Two-electron density-matrix bounds for phosphirane (C₂H₅P), (8e, 8o)

The model geometry is Cs, with these bond lengths in Å: C1–C2 1.49; each C–P 1.86; C1–H1, C2–H4 1.09; C1–H2, C2–H3 1.09; P–H5 1.43. Angles: H1–C1–C2 118°, H2–C1–C2 118°, H5–P–C1 95°. Dihedrals: P–C1–C2–H3 −107°, H1–C1–C2–P −110°, H5–P–C1–C2 about −92°. H is the Coulomb Hamiltonian of 8 electrons in the 8 natural orbitals of a ¹A′ CASSCF/def2-SVP solution, with 12 inner orbitals (9 a′, 3 a″) kept full. This finite model is defined by its integrals in double precision, and its lower bounds say nothing about the continuum.

Orbitals (Cs labels; main atomic weights):
1 (a′): σ(C1–H1, C2–H4); C 2p 48%, H1/H4 1s 41%
2 (a″): σ(C1–H1, C2–H4); H1/H4 1s 46%, C 2p 38%
3 (a′): σ(C–P); C 2p 55%, P 3p 39%
4 (a″): σ(C–P); P 3p 53%, C 2p 40%
5 (a″): σ*(C–P); P 3p 44%, C 2p 44%
6 (a′): σ*(C–P); P 3p 40%, C 2p 20%, C 2s 17%, non-valence 10%
7 (a′): σ*(C1–H1, C2–H4); H1/H4 1s 50%, C 2p 29%
8 (a″): σ*(C1–H1, C2–H4); H1/H4 1s 51%, C 2p 34%

The determinant Φ with occupations |22220000⟩ lies at −419.1818 hartree. E is H's lowest singlet eigenvalue, in millihartree (mEh) from there, and −E will be called the correlation energy. How closely does each positivity condition bound E, and what does it forbid?

Energy bounds are rounded outwards (lower ones down, upper ones up). The gaps and percentages that follow come from the printed numbers, and are rounded down where marked ≥.

⟨H⟩ is linear in the one- and two-electron density matrices (the moments), so its minimum under conditions that every state obeys is a lower bound, here certified in interval arithmetic. The minimizing moments are called the optimum. With annihilators a, occupations n = a†a and their total N, ⟨B†B⟩ ≥ 0 for any linear combination B of monomials aa (D), a†a† (Q) or a†a (G). For aaa (T1) or a†aa (T2), the three-electron terms cancel in ⟨B†B + BB†⟩ ≥ 0. The moments are spin-invariant, and obey the sum rules ⟨X(N − 8)⟩ = ⟨XS_z⟩ = 0 for X = 1 or a†a. So the 8 electrons form 10 singlet and 18 triplet pairs, as do the 8 holes. The 580 distinct moments fill blocks of these sizes.
operators | A′ | A″
D, Q, spin 0 | 20 | 16
D, Q, spin 1 | 12 | 16
G, spin 0 | 32 | 32
G, spin 1 | 32 | 32
T1, spin 1/2 | 84 | 84
T1, spin 3/2 | 28 | 28
T2, spin 1/2 | 256 | 256
T2, spin 3/2 | 112 | 112

H couples Φ by V = 128 mEh to a function with occupations |22111100⟩ that lies Δ = 1314 above it, so those two alone reach about Δ/2 − √(V² + Δ²/4) = −12. Full CI (900 ¹A′ functions) gives a state Ψ with the leading weights |22220000⟩ 0.950, |22111100⟩ 0.011, |22202000⟩ 0.0091, |11220011⟩ 0.0064, |22022000⟩ 0.0035, |22020200⟩ 0.0023 and occupations 1.982, 1.980, 1.972, 1.964, 0.042, 0.023, 0.019, 0.019. Ψ proves E ≤ −75.6368 and is numerically exact, so a lower bound's gap to that is its own slack. Among cheaper upper bounds, CISD (81 functions) gives −72.7, CISDT (289 functions) gives −72.9 and CISDTQ (611 functions) gives −75.594.

In the ladder, Pauli caps each spin orbital at one electron. An eigenvalue is the least value of a condition's mean square over B with coefficients of norm 1, and the last column has those below −10⁻⁵ of the next two conditions, at each optimum.
conditions | E ≥ | gap | gap over −E | seconds | eigenvalues
D | −4045 | 3969.3632 | 5248% | 0.3 | Q −3.0, G −12
D+Pauli | −3013 | 2937.3632 | 3884% | 0.3 | Q −1.0, G −6.0
DQ | −292 | 216.3632 | 286% | 0.3 | G −3.0, T1 −0.50
DG | −81.32 | 5.6832 | 7.5% | 0.5 | Q −0.025, T1 −0.022
DQG | −79.53 | 3.8932 | 5.1% | 0.6 | T1 −0.0036, T2 −0.0057
DQG+T1 | −76.593 | 0.9562 | 1.3% | 1.4 | T2 −0.0019
DQG+T2 | −75.7632 | 0.1264 | 0.17% | 8.6 | –
DQG+T1+T2 | −75.7627 | 0.1259 | 0.17% | 9.8 | –

D alone lets orbital 2 [σ(C1–H1, C2–H4)] hold 3.62 electrons, and Pauli closes 26% of the D gap.

The D+Pauli optimum violates Q, for example on orbital 1 [σ(C1–H1, C2–H4)]. For B = a†₁↑a†₁↓, B†B = (1−n₁↑)(1−n₁↓) = 1 − n₁↑ − n₁↓ + n₁↑n₁↓ has the mean 0.004 in Ψ, but −0.994 in that optimum. In all, Q closes 93% of the D+Pauli gap. Imposing this inequality alone gives E ≥ −2928, or 3.1% of the gain from Q.

The DQ optimum violates G, for example on orbitals 1, 2 [σ(C1–H1, C2–H4)] and 3, 4 [σ(C–P)]. Take B₁ = a†₄↓a₂↓ and B₂ = a†₃↑a₁↑.
rounded mean of | Ψ | DQ
B₁†B₁ = n₂↓(1−n₄↓) = n₂↓ − n₂↓n₄↓ | 0.018 | −0.412
B₂†B₂ = n₁↑(1−n₃↑) = n₁↑ − n₁↑n₃↑ | 0.014 | −0.429
B₁†B₂ = a†₂↓a₄↓a†₃↑a₁↑ = −a†₂↓a†₃↑a₄↓a₁↑ | 0.000 | 1.181
The last column's −0.429 for B₂ is already impossible, and the cross term makes it worse. For B = B₁ − B₂, ⟨B†B⟩ = −0.412 − 0.429 − 2×1.181 = −3.203, against 0.032 in Ψ. In all, G closes 98% of the DQ gap. Imposing this 2×2 block alone gives E ≥ −288, or 1.9% of the gain from G. All of G on these 4 orbitals gives E ≥ −287, or 2.4% of that gain.

The DG optimum violates Q, for example on orbitals 4 [σ(C–P)] and 5 [σ*(C–P)]. Take B₁ = a†₅↑a†₅↓ and B₂ = a†₄↑a†₄↓.
rounded mean of | Ψ | DG
B₁†B₁ = (1−n₅↑)(1−n₅↓) = 1 − n₅↑ − n₅↓ + n₅↑n₅↓ | 0.971 | 0.972
B₂†B₂ = (1−n₄↑)(1−n₄↓) = 1 − n₄↑ − n₄↓ + n₄↑n₄↓ | 0.011 | 0.006
B₁†B₂ = a₅↓a₅↑a†₄↑a†₄↓ = a†₄↑a†₄↓a₅↓a₅↑ | −0.096 | −0.109
In the last column the cross term's size exceeds the Cauchy–Schwarz limit √(0.972×0.006) = 0.076. For B = B₁ + 7B₂, ⟨B†B⟩ = 0.972 + 49×0.006 − 14×0.109 = −0.260, against 0.166 in Ψ. In all, Q closes 31% of the DG gap. Imposing this 2×2 block alone gives E ≥ −81.27, or 2.8% of the gain from Q. All of Q on these 2 orbitals gives E ≥ −81.26, or 3.4% of that gain.

The DQG optimum violates T1, for example on orbitals 3 [σ(C–P)], 5, 6 [σ*(C–P)] and 7 [σ*(C1–H1, C2–H4)]. Take B₁ = a₇↑a₅↑a₃↑ and B₂ = a₆↑a₅↑a₃↑ (braces are anticommutators).
rounded mean of | Ψ | DQG
{B₁†, B₁} = n₃↑n₅↑n₇↑ + (1−n₃↑)(1−n₅↑)(1−n₇↑) = 1 − n₃↑ − n₅↑ − n₇↑ + n₃↑n₅↑ + n₃↑n₇↑ + n₅↑n₇↑ | 0.0067 | 0.0057
{B₂†, B₂} = n₃↑n₅↑n₆↑ + (1−n₃↑)(1−n₅↑)(1−n₆↑) | 0.0008 | 0.0000
{B₁†, B₂} = [n₃↑n₅↑ − (1−n₃↑)(1−n₅↑)]a†₇↑a₆↑ = −(1 − n₃↑ − n₅↑)a†₇↑a₆↑ | 0.0019 | 0.0017
In the last column B₂ has a mean square of about zero, which by Cauchy–Schwarz leaves no room for such a cross term. For B = B₁ − 3B₂, ⟨B†B + BB†⟩ = 0.0057 + 9×0.0000 − 6×0.0017 = −0.0045, against 0.0025 in Ψ. In all, T1 closes 75% of the DQG gap. Imposing this 2×2 block alone gives E ≥ −79.51, or 0.7% of the gain from T1. All of T1 on these 4 orbitals gives E ≥ −79.51, or 0.7% of that gain.

The DQG optimum violates T2, for example on orbitals 3, 4 [σ(C–P)] and 5, 6 [σ*(C–P)]. Take B₁ = a†₃↓a₆↑a₄↑ and B₂ = a†₃↓a₅↑a₃↑.
rounded mean of | Ψ | DQG
{B₁†, B₁} = (1−n₃↓)n₄↑n₆↑ + n₃↓(1−n₄↑)(1−n₆↑) = n₃↓ − n₃↓n₄↑ − n₃↓n₆↑ + n₄↑n₆↑ | 0.0134 | 0.0174
{B₂†, B₂} = n₃↑(1−n₃↓)n₅↑ + (1−n₃↑)n₃↓(1−n₅↑) | 0.0084 | 0.0052
{B₁†, B₂} = [(1−n₃↓) + n₃↓]a†₄↑a†₆↑a₅↑a₃↑ = a†₄↑a†₆↑a₅↑a₃↑ | −0.0094 | −0.0101
In the last column the cross term's size exceeds the Cauchy–Schwarz limit √(0.0174×0.0052) = 0.0095. For B = B₁ + 2B₂, ⟨B†B + BB†⟩ = 0.0174 + 4×0.0052 − 4×0.0101 = −0.0022, against 0.0094 in Ψ. In all, T2 closes 97% of the DQG gap. Imposing this 2×2 block alone gains next to nothing. All of T2 on these 4 orbitals gives E ≥ −79.39, or 3.7% of the gain from T2.

T2 closes 87% of the DQG+T1 gap. Its eigenvalue −0.0019 at that optimum belongs to B = 0.29 a†₁↓a₂↓a₂↑ − 0.26 n₈↑a₁↑ − 0.26 a†₈↑a₇↑a₂↑ − 0.25 n₇↑a₁↑ − 0.25 a†₇↑a₈↑a₂↑ + …

The optima's moments, here and above, are uncertified. In this selection, n with no arrow counts both spins, and S is an orbital's spin.
rounded mean of | Ψ | DQG+T1+T2 | DQG+T1 | DQG | DQ
n₁ | 1.982 | 1.981 | 1.981 | 1.981 | 1.000
n₂ | 1.980 | 1.980 | 1.979 | 1.979 | 1.000
n₃ | 1.972 | 1.972 | 1.971 | 1.971 | 1.000
n₄ | 1.964 | 1.963 | 1.962 | 1.959 | 1.000
n₅ | 0.042 | 0.042 | 0.044 | 0.045 | 1.000
n₆ | 0.023 | 0.023 | 0.024 | 0.025 | 1.000
n₇ | 0.019 | 0.019 | 0.020 | 0.021 | 1.000
n₈ | 0.019 | 0.019 | 0.019 | 0.020 | 1.000
a†₅↑a†₅↓a₄↓a₄↑ | −0.096 | −0.096 | −0.100 | −0.111 | 0.000
a†₅↑a†₅↓a₃↓a₃↑ | −0.059 | −0.059 | −0.058 | −0.060 | 0.000
a†₆↑a†₆↓a₃↓a₃↑ | −0.049 | −0.049 | −0.052 | −0.065 | 0.000
S₃·S₄ | −0.008 | −0.008 | −0.008 | −0.005 | −0.022
S₅·S₆ | −0.007 | −0.008 | −0.007 | −0.006 | −0.132

So −75.7627 ≤ E ≤ −75.6368. CISD provably holds at least 72.7/79.53 ≥ 91.4% of the correlation energy by DQG, and 72.7/75.7627 ≥ 95.9% by DQG+T1+T2.